Critical couplings of the finite-range well r²(1 − r⁴) in four dimensions, from Birman–Schwinger traces

In the continuum in four dimensions, H = −∇² − g v(r) (ħ = 1, mass ½), with v(r) = r²(1 − r⁴) for r < 1 and v = 0 beyond. Bound states with ℓ = 0 appear at couplings g₁ < g₂ < …. Bound the first two from the sums Tₙ = Σⱼ gⱼ⁻ⁿ, then repeat for ℓ = 1 and for ℓ = 2.

Bounds are rounded outwards (lower ones down, upper ones up). Percentages come from the printed numbers.

At zero energy the radial function is f, with f″ + 3f′/r = −g v f and f(0) = 1. It joins 1/r² at r = 1 when the Jost function D(g) = f(1) + f′(1)/2 vanishes. In f = Σ(−g)ⁿfₙ, with f₀ = 1, the step from v fₙ to fₙ₊₁ turns r^p into r^(p+2)/((p + 2)(p + 4)). With D = Σ(−g)ⁿdₙ, so that dₙ₊₁ = ∫₀¹ r v fₙ dr/2:

v f₀ = r² − r⁶
f₁ = r⁴/24 − r⁸/80
d₁ = 1/8 − 1/16 = 1/16 = 0.0625
v f₁ = r⁶/24 − 13r¹⁰/240 + r¹⁴/80
f₂ = r⁸/1920 − 13r¹²/40320 + r¹⁶/23040
d₂ = 1/384 − 13/5760 + 1/2560 = 17/23040 ≈ 0.0007378472
v f₂ = r¹⁰/1920 − 17r¹⁴/20160 + 59r¹⁸/161280 − r²²/23040
f₃ = r¹²/322560 − 17r¹⁶/5806080 + 59r²⁰/70963200 − r²⁴/14376960
d₃ = 1/46080 − 17/645120 + 59/6451200 − 1/1105920 = 139/38707200 ≈ 3.591063×10⁻⁶
d₄ ≈ 9.495582×10⁻⁹, d₅ ≈ 1.575203×10⁻¹¹

Decimals are shown rounded, and later steps use unrounded values. D is the determinant Π(1 − g/gⱼ) of a positive kernel, so T₁ = d₁, T₂ = d₁T₁ − 2d₂, and so on by Newton's identities:

T₂ = 1/256 − 17/11520 = 7/2880 ≈ 0.002430556
T₃ = 7/46080 − 17/368640 + 139/12902400 = 47/403200 ≈ 0.0001165675
T₄ = 47/6451200 − 119/66355200 + 139/619315200 − 211919/5579410636800 ≈ 5.678547×10⁻⁶
T₅ ≈ 2.771138×10⁻⁷

Positivity means Tₙ^(−1/n) < g₁ < Tₙ₋₁/Tₙ. By Bonferroni's inequalities, the first zero of D cut off at order n is a lower bound for odd n and an upper one for even n. A validated node count gives 20.4866772 < g₁ < 20.4866773, and brackets give each printed bound's relative error, from the middle of that interval.

n | Tₙ^(−1/n) | Tₙ₋₁/Tₙ | zero at order n
1 | 16.0 (22%) | none | 16.0 (22%)
2 | 20.28 (1.0%) | 25.8 (26%) | 21.42 (4.6%)
3 | 20.471 (0.077%) | 20.86 (1.8%) | 20.442 (0.22%)
4 | 20.4852 (0.0072%) | 20.528 (0.20%) | 20.4883 (0.0079%)
5 | 20.48652 (0.00077%) | 20.4918 (0.025%) | 20.486641 (0.00018%)

Four traces also define a 2×2 Ritz problem, (T₁ − gT₂)(T₃ − gT₄) = (T₂ − gT₃)², or g² − (11233260/33589)g + 6437.107 = 0. Its roots G₁ ≈ 20.5051 and G₂ ≈ 313.93 give g₁ ≤ 20.506, 2.1 times closer than T₃/T₄, and g₂ ≤ 314. Taking G₂⁻⁴ ≈ 1.03×10⁻¹⁰ out of T₄ raises that trace's bound from 20.48522 to g₁ ≥ 20.48531, which removes 6.2% of its error. Taking G₁⁻² ≈ 0.0023784 out of T₂ gives g₂ ≥ 138, which is 13% below the node count's g₂ ≈ 158.64.

For ℓ = 1, the divisor is (p + 2)(p + 6) and D = f(1) + f′(1)/4:
v f₀ = r² − r⁶
f₁ = r⁴/32 − r⁸/96
d₁ = 1/16 − 1/32 = 1/32 = 0.03125
v f₁ = r⁶/32 − r¹⁰/24 + r¹⁴/96
f₂ = r⁸/3072 − r¹²/4608 + r¹⁶/30720
d₂ = 1/1024 − 1/1152 + 1/6144 = 5/18432 ≈ 0.0002712674
v f₂ = r¹⁰/3072 − 5r¹⁴/9216 + 23r¹⁸/92160 − r²²/30720
f₃ = r¹²/589824 − r¹⁶/589824 + 23r²⁰/44236800 − r²⁴/20643840
d₃ = 1/147456 − 5/589824 + 23/7372800 − 1/2949120 = 1/921600 ≈ 1.085069×10⁻⁶
d₄ = 2069/832359628800
T₂ = 1/1024 − 5/9216 = 1/2304 ≈ 0.0004340278
T₃ = 1/73728 − 5/589824 + 1/307200 = 41/4915200 ≈ 8.341471×10⁻⁶
T₄ = 41/157286400 − 5/42467328 + 1/29491200 − 2069/208089907200 = 3473/20808990720 ≈ 1.668990×10⁻⁷
Then g² − 558.0104g + 25288.35 = 0, so 49.476 ≤ g₁ ≤ 49.76 and, from T₂, 182 ≤ g₂ ≤ 509.

For ℓ = 2, the divisor is (p + 2)(p + 8) and D = f(1) + f′(1)/6:
v f₀ = r² − r⁶
f₁ = r⁴/40 − r⁸/112
d₁ = 1/24 − 1/48 = 1/48 ≈ 0.02083333
v f₁ = r⁶/40 − 19r¹⁰/560 + r¹⁴/112
f₂ = r⁸/4480 − 19r¹²/120960 + r¹⁶/39424
d₂ = 1/1920 − 19/40320 + 1/10752 = 23/161280 ≈ 0.0001426091
d₃ = 617/1277337600, d₄ ≈ 9.742516×10⁻¹⁰
T₂ = 1/2304 − 23/80640 = 1/6720 ≈ 0.0001488095
T₃ = 1/322560 − 23/7741440 + 617/425779200 = 1/633600 ≈ 1.578283×10⁻⁶
T₄ = 1/30412800 − 23/1083801600 + 617/61312204800 − 21743/5579410636800 = 37/2075673600 ≈ 1.782554×10⁻⁸
Then g² − (26180/31)g + 2059200/31 = 0, so 86.54 ≤ g₁ ≤ 87.8 and, from T₂, 229 ≤ g₂ ≤ 757.

In these two cases node counts give g₁ ≈ 49.507 and 86.718, and g₂ ≈ 222.10 and 293.23, so g₂/g₁ goes from 7.74 to 4.49 and 3.38. Bargmann's 1/T₁ now falls short of g₁ by 35% and 45%, and T₂^(−1/2) by 3.0% and 5.5%. Since 87.8 < 138, the first ℓ = 2 level binds before the second ℓ = 0 level.